Which of these steps are valid? Checking proposed lower bounds for the ²D energy of Ga²⁴⁺

In Ga²⁴⁺, N = 7 electrons move around a fixed nucleus of charge Z = 31. In atomic units their nonrelativistic Hamiltonian is H = Σ h_i + Σ 1/r_ij, with h = −½∇² − Z/r and the second sum over the 21 pairs. We bound E, the lowest energy with total spin S = 1/2, orbital angular momentum L = 2 and even parity, in the continuum and not just in a basis set. H conserves those and the z components of S and L, so we fix them all. States and levels of H always mean those of this sector. Working is shown rounded, but the final bounds have been verified in interval arithmetic from the exact integrals. Bounds on E are rounded outwards, and other bounds may be too. Some working uses unrounded values, so its last digits may not match, and a number printed as zero may only be small.

Shells and pairs
The levels of h are −Z²/2n², which is −480.5 for the K shell (1s) and −120.125 for the L shell (2s and 2p). Call everything orthogonal to them external, or X. There h ≥ −Z²/18 = −53.4. The lowest occupation of the shells is K²L⁵, with a one-electron energy of −(13/8)Z² = −1561.625. Its only ²D term comes from the configuration 1s² 2s 2p⁴. Call it Φ. Here are the hydrogenic pair states, with the mean number of pairs that Φ has in each.
pair | number | ⟨r₁₂⟩ | ⟨1/r₁₂⟩
1s² ¹S | 1 | 0.07056 | 19.38
1s2s ¹S | 1/2 | 0.1990 | 7.187
1s2s ³S | 3/2 | 0.2020 | 5.826
1s2p ¹P° | 2 | 0.1648 | 8.056
1s2p ³P° | 6 | 0.1736 | 6.998
2s² ¹S | 0 | 0.2731 | 4.662
2s2p ¹P° | 1 | 0.2170 | 5.934
2s2p ³P° | 3 | 0.2873 | 4.117
2p² ¹S | 1/3 | 0.2204 | 6.721
2p² ³P | 3 | 0.2329 | 5.086
2p² ¹D | 8/3 | 0.2279 | 5.740
The pairs 2s² ¹S and 2p² ¹S have the same symmetry. The element between them is 0.06089 for r₁₂.

The upper bound
Summed over the pairs, the repulsion is 19.38 + (1/2)·7.187 + (3/2)·5.826 + 2·8.056 + 6·6.998 + 5.934 + 3·4.117 + (1/3)·6.721 + 3·5.086 + (8/3)·5.740 = 140.9, so the hydrogenic state has the energy −1420.7. With Z − q in place of Z in its orbitals, it has −(13/8)(Z² − q²) + 4.545(Z − q). That is least at q = 1.40, and gives E ≤ −1423.9. Hydrogenic orbitals with the separate charges 30.6 for 1s, 29.2 for 2s and 28 for 2p, made orthogonal in order of n, give E ≤ −1426.0.

A valid lower bound to start from
Bazley's inequality says that 1/r₁₂ ≥ Π(Π r₁₂ Π)⁻¹Π for any projector Π on pair states. For each pair we may choose Π according to where the other electrons are, since that commutes with everything that acts on the pair. Take Π to project on the KK, KL or LL pair states, whichever makes the number of K electrons 2. The resulting Hamiltonian conserves the occupation of the shells. With two K electrons, each pair within the K and L shells keeps a repulsion of 1/⟨r₁₂⟩. The exception is 2s² ¹S with 2p² ¹S, whose 2 × 2 matrix has to be inverted. That gives them 3.903 and 4.835, with −1.078 between them. All other pairs keep nothing.

Φ keeps a repulsion of 14.17 + (1/2)·5.024 + (3/2)·4.951 + 2·6.069 + 6·5.761 + 4.609 + 3·3.481 + (1/3)·4.835 + 3·4.294 + (8/3)·4.388 = 112.1, which gives an energy of −1449.6. Each other occupation that occurs in the sector has a floor under its energy.
occupation | one-electron energy ≥ | lowest term | repulsion kept | floor
K²L⁴X | −1494.9 | 1s² 2s² 2p² with 1s² 2p⁴ ³P | 80.6 | −1414.3
K²L³X² | −1428.2 | 1s² 2s² 2p with 1s² 2p³ ²P° | 57.0 | −1371.1
Of the remaining occupations that symmetry doesn't rule out, K²L²X³ has the lowest floor, −1323.7.
So −1449.6 ≤ E ≤ −1426.0. Here, as exercises, are some proposals for other steps that a proof might take. We set them knowing the answers, and any of them may be wrong on purpose. An operator inequality has to hold in every state, so one test function can refute it, but only an argument can confirm it.

Proposal 1
Keep part of the repulsion in all the other pair states too. With ψ = 1s2p ³P°, V = 1/r₁₂ and Q = 1 − |ψ⟩⟨ψ|, use V ≥ 5.76|ψ⟩⟨ψ| + 0.5QVQ.
Check: Bazley's loss Δ = 6.998 − 1/0.1736 = 1.24 is a Schur complement: it is what the coupling QVψ costs when all of QVQ is there to resist it. With only 0.5 of QVQ left, the cost is Δ/0.5 = 2.47, and it is reached by f = [1 + c(r₁₂ − ⟨r₁₂⟩)]ψ with c = 1/(0.5⟨r₁₂⟩) = 11.5. So ψ can keep up to 4.524, and the step is false.

Proposal 2
Turn a pair term into a one-electron term. If there are n 2p electrons, the number of pairs among them is at least 2.5n − 3.5.
Check: There are n(n − 1)/2 pairs. In Φ that is 6, against 6.5. Completing the square for any real n would need the constant 3²/2 = 4.5. But n is a whole number, and 2.5n − n(n − 1)/2 is then at most 4.5, which it reaches at n = 3. So the step is false.

Proposal 3
Suppose that an outer electron feels the screening potential 3/(r + 0.024). Make its levels exactly solvable, with 3/(r + 0.024) ≥ 2.4/r − 0.02/r².
Check: Multiplied by r²(r + 0.024), this says that 0.600r² − 0.0376r + 0.000480 ≥ 0. That needs 0.0376 to be at most 2√(0.600·0.000480) = 0.0339. So the step is false. At r = 0.0313 the two sides are 54.2 and 56.2.

Proposal 4
For the pair state ψ = 2p² ¹S, use 1/r₁₂ ≥ w|ψ⟩⟨ψ| with w = ⟨1/r₁₂⟩³/⟨1/r₁₂²⟩.
Check: Here w = 6.721³/86.95 = 3.49. The sharpest test is the function f = r₁₂ψ, for which the left side is ⟨f|1/r₁₂|f⟩ = ⟨r₁₂⟩ = 0.220 and the right side is w⟨r₁₂⟩² = 0.170. So the step is valid, and follows from Bazley's inequality, which keeps 1/0.2204 = 4.54.

Proposal 5
By the Pauli principle, the pair state 2p² ¹S holds at most 1 pair.
Check: Φ has 1/3. But pairs aren't fermions. That state is an equal sum over three pairs of spin orbitals, and each of those acts as a quasi-spin ½, up if it is full and down if it is empty. The number of pairs in the state is S₊S₋/3 = (S + M)(S − M + 1)/3. The most is at S = 3/2 and M = 1/2, which is 2p⁴ ¹S, with 2·2/3 = 4/3. So the step is false.

Proposal 6
Carry our bound over to the same term of Fe¹⁹⁺ by scaling, which gives −1449.6·(26/31)² = −1019.7.
Check: With lengths in units of 1/Z, H/Z² is a fixed one-electron operator plus 1/Z times the repulsion. So E/Z² can only fall as Z rises, and a lower bound on it carries over to smaller charges only. A trial state for Fe¹⁹⁺, with the charges 25.6 for 1s, 24.2 for 2s and 23 for 2p, made orthogonal in order of n, has the energy −985.7. So the step is valid, and leaves a window of 34.0.

Proposal 7
Raise the floor under external d electrons. Count the d orbitals χ with radial part r² exp(−7.2r) along with the K and L shells. Then every d orbital orthogonal to all of these has ⟨h⟩ ≥ −30.
Check: χ has the weight 0.797 in 3d, at −53.4, and 0.196 in 4d, at −30.0. The combination of those two that is orthogonal to χ has ⟨h⟩ = −(0.196·53.4 + 0.797·30.0)/0.993 = −34.6. So the step is false. In the other direction, an orbital orthogonal to χ has a weight of at most 1 − 0.797 in 3d, and the rest is at −30.0 or above. So ⟨h⟩ ≥ −34.8 is valid.